The V–O midpoint density in VO₂ from density matrices under an energy cap

VO₂ lies in the yz plane, with z pointing from V along the bisector of its two equal bonds. It has V–O = 1.59 Å and ∠OVO = 112°. Ĥ is the Coulomb Hamiltonian of 9 electrons (30 more are frozen) in 8 orbitals: 1a₂² 9a₁² 3b₁² 6b₂² 10a₁¹ of Hartree–Fock (ROHF) in def2-TZVP, and the lowest 3 of the 5 virtual combinations closest to the MINAO space. Its rounded integrals define a finite-basis problem, not the continuum one. Energies are in mEh, with totals counted from E(ROHF) = −1092.572 Eh. The spin-averaged Fock levels are 1a₂ −482 (72% on O), 9a₁ −469 (90% on O), 3b₁ −454 (88% on O), 6b₂ −425 (99% on O), 10a₁ −177 (92% on V), 11a₁ 45 (92% on V), 4b₁ 138 (88% on V) and 2a₂ 160 (72% on V). Percentages are uncertified weights of orbitals on sets of like atoms and, below, of vectors in excitations i → a of the ROHF determinant (only the largest are listed).

ψ is the lowest of 594 ²A₁ states (in C₂v), and A is the V–O midpoint density, the density of all electrons halfway between those nuclei, averaged over the 2 such bonds (in a₀⁻³). Operators are projected on these states. Enclose ⟨A⟩ in ψ by semidefinite programs over the 319 elements of the spin-averaged one- and two-electron density matrices, given the electron number N, the spin S and an upper bound U on the energy. Only the mean of S² is imposed, which is weaker than working in the state of largest S_z. Bounds are rounded outwards. Widths are taken from the printed bounds; other table entries, intermediate steps and diagnostics use unrounded values.

The one-electron matrix of A has the rounded eigenvalues 0 (×6), 0.00076, 0.01877, and the frozen electrons add 0.25249. Filling the unrounded ones from either end with 5 up spins and 4 down spins gives A₋ = 0.2524 ≤ A ≤ A₊ = 0.2916. Shell by shell, ROHF gives 0.25249 (frozen electrons) + 2×0.01485 (9a₁) + 2×0.00076 (6b₂) + 0.00262 (10a₁) ≈ 0.2863. Every state has ⟨O†O⟩ ≥ 0 for O ~ aa (D), a†a† (Q) and a†a (G), and ⟨O†O + OO†⟩ ≥ 0 for aaa (T1) and a†aa (T2). For O ~ a†a that keep its spin and spatial symmetry, the eigenstate ψ also obeys 5 Brillouin equations ⟨[Ĥ, O]⟩ = 0 (B) and, being the lowest, stability, ⟨[O†, [Ĥ, O]]⟩ ≥ 0 (St). So ⟨A⟩ lies between the extremes of A over all density matrices that pass these tests and have ⟨Ĥ⟩ ≤ U; no gap is needed. With U = −52.15, from full CI, verified dual solutions give these intervals, whose widths are in units of 0.000317, the distance from ROHF's 0.286336 to the uncertified true 0.286653:
conditions | largest block | seconds | energy ≥ | ⟨A⟩ | width
D and occupations ≤ 2 | 13 | 0.17 | −3879 | [0.2524, 0.2916] | 120
DQ | 13 | 0.23 | −499 | [0.2558, 0.2916] | 110
DQG | 18 | 0.49 | −65 | [0.2822, 0.2898] | 24
DQG + B | 18 | 0.53 | −65 | [0.2845, 0.2881] | 11
DQG + T1 + T2 | 132 | 16 | −54.7 | [0.2849, 0.2883] | 11
DQG + T1 + T2 + B | 132 | 15 | −54.7 | [0.2859, 0.2874] | 4.7

B removes 53% of the DQG width. It cannot raise the energy bound, since the relaxed set is closed under orbital rotations. T1 and T2 take the distance from that bound to U from 12.85 to 2.55, for which a square-root law predicts a width of 0.0076×√(2.55/12.85) ≈ 0.0034; it is 0.0034. Keeping occupations between 0 and 2, DQG + B gives [0.2829, 0.2885] without D, [0.2820, 0.2888] without Q and [0.2564, 0.2914] without G.

On states of this N and S, with the squares O†O sorted by O's spin, the DQG certificates read, with rounded multipliers, A − 0.2822 ⪰ 0.000192(U − Ĥ) + squares, whose mean in ψ includes 57% from singlet G, 17% from singlet D and 12% from triplet G; and 0.2898 − A ⪰ 9.00×10⁻⁵(U − Ĥ) + squares, whose mean in ψ includes 44% from singlet G, 31% from triplet G and 17% from triplet Q. DQG's extreme one-electron density matrices (uncertified) differ most in:
element | of A | at the minimum | in ψ | at the maximum
9a₁–11a₁ | 0.00439 | −0.221 | −0.011 | 0.195
9a₁–10a₁ | 0.00623 | −0.109 | 0.022 | 0.175
10a₁–11a₁ | 0.00184 | 0.032 | 0.094 | 0.165
1a₂–2a₂ | 0 | 0.075 | 0.058 | 0.027
The minimum has |⟨[Ĥ, O]⟩| = 110 for the rotation of 9a₁ into 11a₁, and a violated doublet T2 condition, led by a†(2a₂) a(2a₂) a(1a₂). The maximum has |⟨[Ĥ, O]⟩| = 100 for the rotation of 9a₁ into 11a₁, and a violated doublet T2 condition, led by a†(2a₂) a(2a₂) a(1a₂).

Looser caps give these intervals, beside the extremes over genuine states under the same cap:
cap U | all ²A₁ states (uncertified) | DQG | DQG + B | DQG + B + St
none | – | [0.2524, 0.2916] | [0.2532, 0.2916] | [0.2532, 0.2916]
0 (ROHF) | [0.2767, 0.2913] | [0.2753, 0.2915] | [0.2794, 0.2897] | [0.2795, 0.2897]
−47.2 (CISD) | [0.2840, 0.2888] | [0.2814, 0.2902] | [0.2840, 0.2883] | [0.2840, 0.2883]
−52.15 (full CI) | [0.28657, 0.28674] | [0.2822, 0.2898] | [0.2845, 0.2881] | [0.2845, 0.2881]

Under the ROHF cap, DQG + B gives a narrower interval than perfect knowledge of which density matrices belong to states would. Every interval contains the ROHF value, 0.28634, so the direction of the correlation shift is not decided.